Ising model on the rectangular lattice, with J₁, J₂, J₃, J₆ and h

The infinite rectangular lattice consists of the integer points (x, y), with metric R² = x² + 2y². Each site has a spin σ = ±1, and H = Σ J σᵢσⱼ − Σ h σᵢ, counting each pair once, with couplings labelled by symmetry class.

class | R² | example | pairs per site
1 | 1 | (0,0) to (1,0) | 1
2 | 2 | (0,0) to (0,1) | 1
3 | 3 | (0,0) to (1,1) | 2
6 | 8 | (0,0) to (0,2) | 1

Bound the ground-state energy per site, E₀, for (J₁, J₂, J₃, J₆, h) = (−8, 3, 4, 3, 16), (3, 1, 1, 1, 9), (4, 1, 1, 2, 15), (6, 4, 1, 2, 17), (3, 1, 2, −1, 13), (4, −1, −1, 1, 1), (−3, 3, −1, 3, 2), (4, −1, −3, −1, 1) and (3, 1, 2, −1, 3).

With spatial averages M = ⟨σ⟩ and C = ⟨σᵢσⱼ⟩, the energy per site is E = J₁C₁ + J₂C₂ + 2J₃C₃ + J₆C₆ − hM. An inequality that holds in every state of a small cluster can be averaged over all the cluster's symmetry images. That makes it a linear constraint on these moments in any configuration, periodic or not. Below, a, b, c, … are the values on a cluster's sites, in order, and brackets give the classes of their pairs. Each step adds a constraint that the last optimum violates, and minimizes E again. The steps were picked from a wider search, with the final certificate known.

For (−8, 3, 4, 3, 16), E = −16M − 8C₁ + 3C₂ + 8C₃ + 3C₆. Term by term, E ≥ −38 at the moments (M, C₁, C₂, C₃, C₆) = (1, 1, −1, −1, −1).
On the pair a (0,0), b (1,1) [in class 3], L₁ = ⟨(1−a)(1−b)⟩ = 1 − 2M + C₃ ≥ 0. It was −2 at the last optimum; now linear programming gives E ≥ −22 at (1, 1, −1, 1, −1).
On (0,0), (0,2) [in class 6], L₂ = ⟨(1−a)(1−b)⟩ = 1 − 2M + C₆ ≥ 0. It was −2, but (0, 1, −1, −1, −1) still reaches −22.
On the straight row a (0,0), b (0,1), c (0,2) [ab, bc in class 2; ac in 6], ⟨(a+b+c)²⟩ = 3 + 4C₂ + 2C₆ ≥ 1, as the sum is odd, so L₃ = 1 + 2C₂ + C₆ ≥ 0. It was −2; now E ≥ −19 at (0, 1, 0, −1, −1).
On (0,0), (1,0), (0,1) [ab in 1; ac in 2; bc in 3], (b+c−a)² ≥ 1 gives L₄ = 1 − C₁ − C₂ + C₃ ≥ 0. It was −1; now E ≥ −18 at (1/3, 1, −1/3, −1/3, −1/3).
The certificate is E + 18 = 7L₁ + L₂ + 2L₃ + L₄ + 7(1 − C₁), in which no term is negative. From above, a search of periodic cells suggests σ = −1 only where y ≡ 0 mod 3 (3-site cell). Per cell 0 of 3, 2 of 3, 4 of 6 and 2 of 3 pairs are antiparallel, which matches the optimum, so E₀ = −18.
Relative to the ordering energy (a uniformly random configuration’s energy minus this one’s), 18, the gap went 111%, 22%, 22%, 5.6%, 0, and dropping one constraint reopens it to 78% (L₁), 5.6% (L₂), 22% (L₃) or 5.6% (L₄). For general couplings the multipliers are (J₂ + 2J₃ − 2J₆ + h)/3 on L₁, (4J₆ + h − 2J₂ − 4J₃)/6 on L₂, (2J₂ + 4J₃ + 2J₆ − h)/6 on L₃, (4J₃ + 2J₆ − J₂ − h)/3 on L₄ and (J₂ + h − 3J₁ − 4J₃ − 2J₆)/3 on (1 − C₁). Varying J₂ alone, the proof holds for −3 ≤ J₂ ≤ 6. Below −3 the structure is beaten by σ = +1 everywhere, with moments (1, 1, 1, 1, 1). Above 6 it is beaten by σ = −1 only where y ≡ 0 mod 2 (2-site cell), with moments (0, 1, −1, −1, 1).

For (3, 1, 1, 1, 9), E = −9M + 3C₁ + C₂ + 2C₃ + C₆. With L₁ to L₄, E ≥ −10 at (1, −1, −1, 1, 1).
On (0,0), (1,0) [in class 1], L₅ = ⟨(1−a)(1−b)⟩ = 1 − 2M + C₁ ≥ 0. It was −2; now E ≥ −6 at (0, −1, 0, −1, −1).
On (0,0), (1,1), (0,2) [ab, bc in 3; ac in 6], (a+b+c)² ≥ 1 gives L₆ = 1 + 2C₃ + C₆ ≥ 0. It was −2; now E ≥ −16/3 at (1/3, −1/3, −1/3, −1/3, −1/3).
On the rectangle a (0,0), b (1,0), c (0,1), d (1,1) [ab, cd in 1; ac, bd in 2; ad, bc in 3], ⟨(a+b+c+d−1)²⟩ = 5 − 8M + 4C₁ + 4C₂ + 4C₃ ≥ 1, so L₇ = 1 − 2M + C₁ + C₂ + C₃ ≥ 0. It was −2/3; now E ≥ −14/3 at (1/3, −1/3, 1/3, −1/3, −1/3).
The certificate is E + 14/3 = (2/3)L₁ + (5/6)L₂ + 2L₅ + (1/6)L₆ + L₇. Take σ = −1 only where 3x + y ≡ 0, 1 mod 6 (6-site cell). Per cell 4 of 6, 2 of 6, 8 of 12 and 4 of 6 pairs are antiparallel, which matches the optimum, so E₀ = −14/3.
Relative to the ordering energy, 14/3, the gap went 114%, 29%, 14%, 0, and dropping one constraint reopens it to 7.1% (L₁), 18% (L₂), 71% (L₅), 7.1% (L₆) or 14% (L₇). The simpler choice of σ = −1 only where 2x + y ≡ 0 mod 4 (4-site cell) has moments (1/2, 0, 0, 0, 0), so the certificate's nonzero term is L₆ = 1, and it lies (1/6)·1 = 1/6 above the lower bound.

For (4, 1, 1, 2, 15), E = −15M + 4C₁ + C₂ + 2C₃ + 2C₆. With L₁ to L₇, E ≥ −8 at (1, 1, −1, 1, 1).
On (0,0), (0,1) [in class 2], L₈ = ⟨(1−a)(1−b)⟩ = 1 − 2M + C₂ ≥ 0. It was −2; now E ≥ −15/2 at (1/2, 0, 0, 0, 0).
The certificate is E + 15/2 = (5/4)L₁ + 2L₂ + (13/4)L₅ + (3/4)L₇ + (1/4)L₈. Take σ = −1 only where 2x + y ≡ 0 mod 4 (4-site cell). Per cell 2 of 4, 2 of 4, 4 of 8 and 2 of 4 pairs are antiparallel, which matches the optimum, so E₀ = −15/2.
Relative to the ordering energy, 15/2, the gap went 6.7%, 0, and dropping one constraint reopens it to 11% (L₁), 33% (L₂), 87% (L₅), 6.7% (L₇) or 6.7% (L₈). As C₃ = (1/2)L₁ − (1/2)L₅ + (1/2)L₇ − (1/2)L₈, any configuration within ε of E₀ has −2ε ≤ C₃ ≤ (2/3)ε.

For (6, 4, 1, 2, 17), E = −17M + 6C₁ + 4C₂ + 2C₃ + 2C₆. With L₁ to L₈, E ≥ −9 at (1/3, −1/3, −1/3, 1/3, −1/3).
The certificate is E + 9 = (3/2)L₂ + (1/2)L₃ + 4L₅ + 2L₇ + L₈. Take σ = −1 only where x − y ≡ 0 mod 3 (3-site cell). Per cell 2 of 3, 2 of 3, 2 of 6 and 2 of 3 pairs are antiparallel, which matches the optimum, so E₀ = −9.
Relative to the ordering energy, 9, dropping one constraint reopens the gap to 17% (L₂), 11% (L₃), 67% (L₅), 15% (L₇) or 22% (L₈). For general couplings the multipliers are (4J₃ + 4J₆ + h − 2J₁ − 2J₂)/6 on L₂, (2J₁ + 2J₂ − 4J₃ + 2J₆ − h)/6 on L₃, J₁ − 2J₃ on L₅, 2J₃ on L₇ and (J₂ + h − 2J₁ − 2J₃ − 2J₆)/3 on L₈. Varying J₃ alone, the proof holds for 0 ≤ J₃ ≤ 7/4. Above 7/4 the structure is beaten by σ = −1 only where 2x + y ≡ 0 mod 4 (4-site cell), with moments (1/2, 0, 0, 0, 0).

For (3, 1, 2, −1, 13), E = −13M + 3C₁ + C₂ + 4C₃ − C₆. With L₁ to L₈, E ≥ −15/2 at (1/2, 0, 0, 0, 1).
The certificate is E + 15/2 = (13/4)L₁ + (9/4)L₅ + (3/4)L₇ + (1/4)L₈ + (1 − C₆). Take σ = −1 only at (0,0), with periods (2,0), (0,2) (4-site cell). Per cell 2 of 4, 2 of 4, 4 of 8 and 0 of 4 pairs are antiparallel, which matches the optimum, so E₀ = −15/2.
Relative to the ordering energy, 15/2, dropping one constraint reopens the gap to 29% (L₁), 60% (L₅), 20% (L₇) or 6.7% (L₈). The simpler choice of σ = −1 only where x ≡ 0 mod 2 (2-site cell) has moments (0, −1, 1, −1, 1), so the certificate's nonzero term is L₈ = 2, and it lies (1/4)·2 = 1/2 above the lower bound.

For (4, −1, −1, 1, 1), E = −M + 4C₁ − C₂ − 2C₃ + C₆. With L₁ to L₈, E ≥ −8 at (0, −1, 1, 1, −1).
On the sites of L₄, (a+b−c)² ≥ 1 gives L₉ = 1 + C₁ − C₂ − C₃ ≥ 0. It was −2; now E ≥ −5 at (0, −1, 0, 0, −1).
The certificate is E + 5 = (1/2)L₂ + (1/2)L₃ + 2L₉ + 2(1 + C₁). Take σ = −1 only where 2x + y ≡ 0, 1 mod 4 (4-site cell). Per cell 4 of 4, 2 of 4, 4 of 8 and 4 of 4 pairs are antiparallel, which matches the optimum, so E₀ = −5.
Relative to the ordering energy, 5, the gap went 60%, 0, and dropping one constraint reopens it to 20% (L₃) or 60% (L₉). Dropping just L₂ costs nothing. For general couplings the multipliers are (2J₃ + 2J₆ − J₂)/2 on L₂, (J₂ − 2J₃)/2 on L₃, (J₂ − 2J₃ − 2J₆ + h)/2 on L₅, −2J₃ on L₉ and (2J₁ − J₂ + 6J₃ + 2J₆ − h)/2 on (1 + C₁). Varying h alone, the proof holds for 1 ≤ h ≤ 5.

For (−3, 3, −1, 3, 2), E = −2M − 3C₁ + 3C₂ − 2C₃ + 3C₆. With L₁ to L₉, E ≥ −8 at (0, 1, 0, 1, −1).
On the sites of L₄, (a−b+c)² ≥ 1 gives L₁₀ = 1 − C₁ + C₂ − C₃ ≥ 0. It was −1; now E ≥ −6 at (0, 1, 0, 0, −1).
The certificate is E + 6 = L₂ + (1/2)L₃ + 2L₁₀ + (1 − C₁) + (3/2)(1 + C₆). Take σ = −1 only where y ≡ 0, 1 mod 4 (4-site cell). Per cell 0 of 4, 2 of 4, 4 of 8 and 4 of 4 pairs are antiparallel, which matches the optimum, so E₀ = −6.
Relative to the ordering energy, 6, the gap went 33%, 0, and dropping one constraint reopens it to 17% (L₂) or 33% (L₁₀). Dropping just L₃ costs nothing. As C₃ = (1/2)L₃ − L₁₀ + (1 − C₁) − (1/2)(1 + C₆), any configuration within ε of E₀ has −(1/2)ε ≤ C₃ ≤ ε.

For (4, −1, −3, −1, 1), E = −M + 4C₁ − C₂ − 6C₃ − C₆. With L₁ to L₁₀, E ≥ −10 at (0, −1, −1, 1, 1).
The certificate is E + 10 = (1/2)L₅ + L₉ + (5/2)(1 + C₁) + 5(1 − C₃) + (1 − C₆). Take σ = −1 only where x + y ≡ 0 mod 2 (2-site cell). Per cell 2 of 2, 2 of 2, 0 of 4 and 0 of 2 pairs are antiparallel, which matches the optimum, so E₀ = −10.
Relative to the ordering energy, 10, dropping one constraint reopens the gap to 20% (L₉). Dropping just L₅ costs nothing. The simpler choice of σ = +1 everywhere has moments (1, 1, 1, 1, 1), so the certificate's nonzero term is 1 + C₁ = 2, and it lies (5/2)·2 = 5 above the lower bound.

For (3, 1, 2, −1, 3), E = −3M + 3C₁ + C₂ + 4C₃ − C₆. With L₁ to L₁₀, E ≥ −7 at (0, −1, 1, −1, 1).
The certificate is E + 7 = (3/2)L₇ + (3/2)(1 + C₁) + (1/2)(1 − C₂) + (5/2)(1 + C₃) + (1 − C₆). Take σ = −1 only where x ≡ 0 mod 2 (2-site cell). Per cell 2 of 2, 0 of 2, 4 of 4 and 0 of 2 pairs are antiparallel, which matches the optimum, so E₀ = −7.
Relative to the ordering energy, 7, dropping one constraint reopens the gap to 29% (L₇). For general couplings the multipliers are h/2 on L₇, (2J₁ − h)/2 on (1 + C₁), (h − 2J₂)/2 on (1 − C₂), (4J₃ − h)/2 on (1 + C₃) and −J₆ on (1 − C₆). Varying h alone, the proof holds for 2 ≤ h ≤ 6.

The searches whose results were kept took 0.5 s.